Making a bootstrap see the offset charge of a loop of three Josephson junctions

Superconducting islands 1 and 2 and the ground, 0, are joined by the junctions 1–0 (area 0.5), 1–2 and 2–0 (two pairs at a time). A junction of the default area, 1, has capacitance C and Josephson energy 1, in units of e²/2C. A further capacitance C joins each of 1–0 and 2–0. H = 4(n − g)ᵀc⁻¹(n − g) + V, where c is the capacitance matrix in units of C, nⱼ = −i ∂/∂φⱼ counts Cooper pairs, with no cut-off, the offset charges are g = (0.5, 0.25), and
  V = −0.5 cos φ₁ − cos(φ₁ − φ₂) − cos 2φ₂.
Bound the ground energy E₀.

Bounds, including those on the charging energy, ε and the shift, are rounded outwards (lower ones down, upper ones up). Gaps and percentages come from the printed numbers.

Here c = [2.5, −1; −1, 3], so the charging energy at g = 0 is (24n₁² + 16n₁n₂ + 20n₂²)/13. With the offsets it is (96n₁² + 64n₁n₂ + 80n₂² − 112n₁ − 72n₂ + 37)/52. With uⱼ = exp(iφⱼ), n − g has the same commutators as n, so squares alone can't prove more than the ground energy at g = 0. But charges are integers, which makes each of these products P nonnegative:
  n₁(n₁ − 1), n₂(n₂ − 1), (n₁ + n₂)(n₁ + n₂ − 1), (n₁ − n₂)(n₁ − n₂ − 1)

Subtracting
  0.8n₁(n₁ − 1)
leaves the charging energy (272n₁² + 320n₁n₂ + 400n₂² − 352n₁ − 360n₂ + 185)/260, which is at least 0.2 for all real n. Its offset can only raise the energy, so E₀ ≥ 0.2 + min ε, where ε is the local energy of any exp F under (68n₁² + 80n₁n₂ + 100n₂²)/65 + V. Take
  F = 0.39 cos φ₁ + 0.42 cos(φ₁ − φ₂) + 0.14 cos 2φ₂
  ∂₁F = −0.39 sin φ₁ − 0.42 sin(φ₁ − φ₂)
  ∂₂F = 0.42 sin(φ₁ − φ₂) − 0.28 sin 2φ₂
  ε = (−84265 − 29900 cos φ₁ − 22932 cos φ₂ + 25857 cos 2φ₁ − 35280 cos(φ₁ + φ₂) − 140200 cos(φ₁ − φ₂) − 45000 cos 2φ₂ + 22932 cos(2φ₁ − φ₂) + 21840 cos(φ₁ + 2φ₂) − 21840 cos(φ₁ − 2φ₂) + 38808 cos(2φ₁ − 2φ₂) + 35280 cos(φ₁ − 3φ₂) + 19600 cos 4φ₂)/325000
A sum of squares proves ε ≥ −0.85, so E₀ ≥ −0.65. On the charge states (0, 0), (0, 1), (1, −1), (1, 0), (1, 1),
  H = [37/52, 0, −0.5, −0.25, 0; 0, 45/52, 0, −0.5, −0.25; −0.5, 0, 109/52, 0, −0.5; −0.25, −0.5, 0, 21/52, 0; 0, −0.25, −0.5, 0, 93/52],
and the vector (0.44, 0.61, 0.13, 1, 0.12) gives E₀ ≤ −0.009.

Level L imposes ⟨O†O⟩ ≥ 0 on products of up to L of V's exponentials, or up to L − 1 and one charge, and ⟨O†PO⟩ ≥ 0 on products of up to L − 1. The duals are checked exactly. The gap is the distance to the best upper bound, relative to the shift E₀(g) − E₀(0) ≈ 0.173.

L | free moments | lower bound without P | with P | gap | seconds
1 | 23 | −0.75 | −0.70 | 2.9 | 0.03
2 | 138 | −0.3902 | −0.2352 | 0.17 | 0.9

A trial state with all |nⱼ| ≤ 15 gives E₀ ≤ −0.206. At g = 0, the last bound without P and a similar trial state put E₀(0) in [−0.3902, −0.3794], so the shift lies in [0.1442, 0.1842]. At level 2 the heaviest term with P is about 0.84 O†PO, with P = n₁(n₁ − 1) and O ≈ 1 − 0.1u₁ − 0.1u₁⁻¹ − 0.1u₁u₂⁻¹ − 0.1u₁⁻¹u₂, rounded to tenths and without any smaller terms.

kept at level 2 (selected cases) | lower bound | part of the full gain
no P | −0.3902 | 0%
only ⟨P⟩ ≥ 0 | −0.3401 | 32.3%
only single islands' P | −0.2602 | 83.9%
only P = n₁(n₁ − 1) | −0.2732 | 75.5%
only P = n₂(n₂ − 1) | −0.3503 | 25.7%
only P = (n₁ + n₂)(n₁ + n₂ − 1) | −0.3472 | 27.7%
everything | −0.2352 | 100%

The last optimum without P has ⟨n⟩ = g, and its least ⟨P⟩ is ⟨n₁(n₁ − 1)⟩ = −0.12, which no integer charge allows.

As the first offset varies, with the products P shifted to follow it:

g₁ | E₀, from level 2 and a trial state
0 | [−0.337, −0.309]
0.2 | [−0.272, −0.225]
0.4 | [−0.218, −0.177]
0.6 | [−0.273, −0.250]
0.8 | [−0.341, −0.318]